Pairing of 8 active neutrons in the orbits above ⁹⁰Zr: quasi-spin bounds

Above a frozen core, the model keeps four levels (d5/2, s1/2, d3/2, g7/2) at ε = 0, 1.2, 2, 2.2 MeV, with room for Ω = 3, 1, 2, 4 time-reversed pairs. All 8 neutrons are paired (seniority 0). With p_j pairs in level j, and S₊ = Σ S_j₊ creating a pair in any state,
H = 2.4 p₂ + 4 p₃ + 4.4 p₄ − G S₊S₋, G = 0.2 MeV.
Bound the lowest energy E in this sector.

Bounds are rounded outwards (lower ones down, upper ones up), and the terms that go into them to the safe side. Gaps come from the printed numbers, unless stated otherwise.

The levels are quasi-spins 3/2, 1/2, 1, 2, with S_j₊S_j₋ = p_j(Ω_j − p_j + 1). The Fermi sea p = (3, 1, 0, 0) gives E ≤ 2.4 − 0.2·(3·1 + 1·1) = 1.6. The total quasi-spin is ≤ 5, so its Casimir gives S₊S₋ ≤ 4·7 = 28 and E ≥ 2.4 − 0.2·28 = −3.2. The state φ that attains 28 fills each level to 2/5, and has energy (2/5)·28 − 5.6 ≤ 5.600.

Schur complement. The state φ draws 4 of 10 places without replacement, so its energy variance is (4·6/9)·[115.2/10 − (28/10)²] ≤ 9.8134. Orthogonal to φ the quasi-spin is ≤ 4, so S₊S₋ ≤ 3·6 and H ≥ 2.4 − 0.2·18 = −1.2. The lower root of (5.6 − E)(−1.2 − E) = 9.8134 gives E ≥ −2.424.

Pair vibrations (RPA). Close the lowest level, with three pairs and energy 0. Let b = S_j₋/√Ω_j above and S_j₊/√Ω_j below. Then b†b is at most the number of excitations and [b, b†] ≤ 1, so Bogoliubov's sum of squares for true bosons, if stable, still bounds H from below. Give the bosons the coupling 0.18, and bound the other 0.02 of G by the Casimir. The modes solve
3/z + 1/(2.4 − z) + 2/(4 − z) + 4/(4.4 − z) = 1/0.18.
At z = 1.7057 the left side is at most 1.75881 + 1.44030 + 0.87173 + 1.48462 < 1/0.18, so this chemical potential is stable, and the root below that is ≤ 1.001. Its shift from the closed level gives the zero-point energy, and the extra pair counts at the chemical potential, so E ≥ 0 + 1.7057 − (1.001 − 0) − 0.02·28 ≥ 0.144.

Barta. No off-diagonal element of H is positive, so E is at least the least local energy Hψ/ψ of any ψ > 0. With the amplitude Π x_j^p_j on each placement of the 4 pairs, Hψ/ψ = Σ 2ε_j p_j − G[4 + (Σ p_j/x_j)(Σ (Ω_j − p_j) x_j)]. For x = 1, 0.76, 0.23, 0.21, the five lowest of the 20 fillings p and the highest are
(3, 1, 0, 0): 2.4 − 0.2·(4 + 4.3158·1.3) ≥ 0.477
(3, 0, 1, 0): 4 − 0.2·(4 + 7.3479·1.83) ≥ 0.510
(0, 0, 0, 4): 17.6 − 0.2·(4 + 19.0477·4.22) ≥ 0.723
(3, 0, 0, 1): 4.4 − 0.2·(4 + 7.762·1.85) ≥ 0.728
(0, 0, 1, 3): 17.2 − 0.2·(4 + 18.6336·4.2) ≥ 0.747
(1, 1, 0, 2): 11.2 − 0.2·(4 + 11.8396·2.88) ≥ 3.580
So E ≥ 0.477.

Two-level pieces. Write H as a sum of three pieces, each with one step of the spectrum and a share of G, so that E is at least the sum of their minima. With q pairs above level k, a piece is tridiagonal in q, for two quasi-spins that Perron–Frobenius makes maximal.
k | piece | quasi-spins | q | lowest ≥
1 | 2.4 q − 0.086 S₊S₋ | 3/2, 7/2 | 1 to 4 | 1.4011
2 | 1.6 q − 0.108 S₊S₋ | 2, 3 | 0 to 4 | −0.7995
3 | 0.4 q − 0.006 S₊S₋ | 3, 2 | 0 to 4 | −0.0766
Piece 1 has diagonal (1.54, 3.424, 5.652, 8.224) and off-diagonal −0.086·(6, √60, √48). Shifted by −1.4011, its pivots are 0.139, 0.106, 0.0649, 1.4 > 0.
Piece 2 has diagonal (−0.432, 0.304, 1.472, 3.072, 5.104) and off-diagonal −0.108·(√24, √60, √72, √48). Shifted by 0.7995, its pivots are 0.368, 0.342, 0.224, 0.119, 1.2 > 0.
Piece 3 has diagonal (−0.072, 0.304, 0.704, 1.128, 1.576) and off-diagonal −0.006·(√48, √72, √60, √24). Shifted by 0.0766, its pivots are 0.00460, 0.00495, 0.257, 1.20, 1.7 > 0.
Summing all three, E ≥ 0.525.

The projected BCS state (S₁₊ + 0.38 S₂₊ + 0.1 S₃₊ + 0.089 S₄₊)⁴|0⟩/4! has a squared norm of about 0.222, the t⁴ coefficient of (1 + t)³ (1 + 0.1444 t) (1 + 0.01 t)² (1 + 0.007921 t)⁴. It has ⟨p⟩ ≈ 2.88, 0.752, 0.142, 0.226 and, from unrounded values, Σ 2ε_j⟨p_j⟩ ≤ 3.36812 and ⟨S₊S₋⟩ ≥ 11.75943, so E ≤ 3.36812 − 0.2·11.75943 ≤ 1.0163. Barta's least and greatest local energies Hψ/ψ for a converged ψ > 0 (20 components, 8 ms) give 1.0005 ≤ E ≤ 1.0006, with ⟨p⟩ ≈ 2.87, 0.750, 0.154, 0.226. That upper bound is a gain of 0.5994 MeV on the sea, of which this projected state misses 2.6%.

The column G = 0.2 gives the gap from each lower bound above to 1.0006, as a share of that gain. The other two use their own gains, and retuned, unrounded bounds.
method | G = 0.05 | G = 0.2 | G = 0.8 | time
Casimir | 5439% | 701% | 65% | <1 ms
Schur | 7976% | 571% | 20% | <1 ms
bosons | 5.8% | 143% | 36% | 70 ms
Barta | 210% | 87% | 4.5% | 20 ms
two-level pieces | 132% | 79% | 1.9% | 20 ms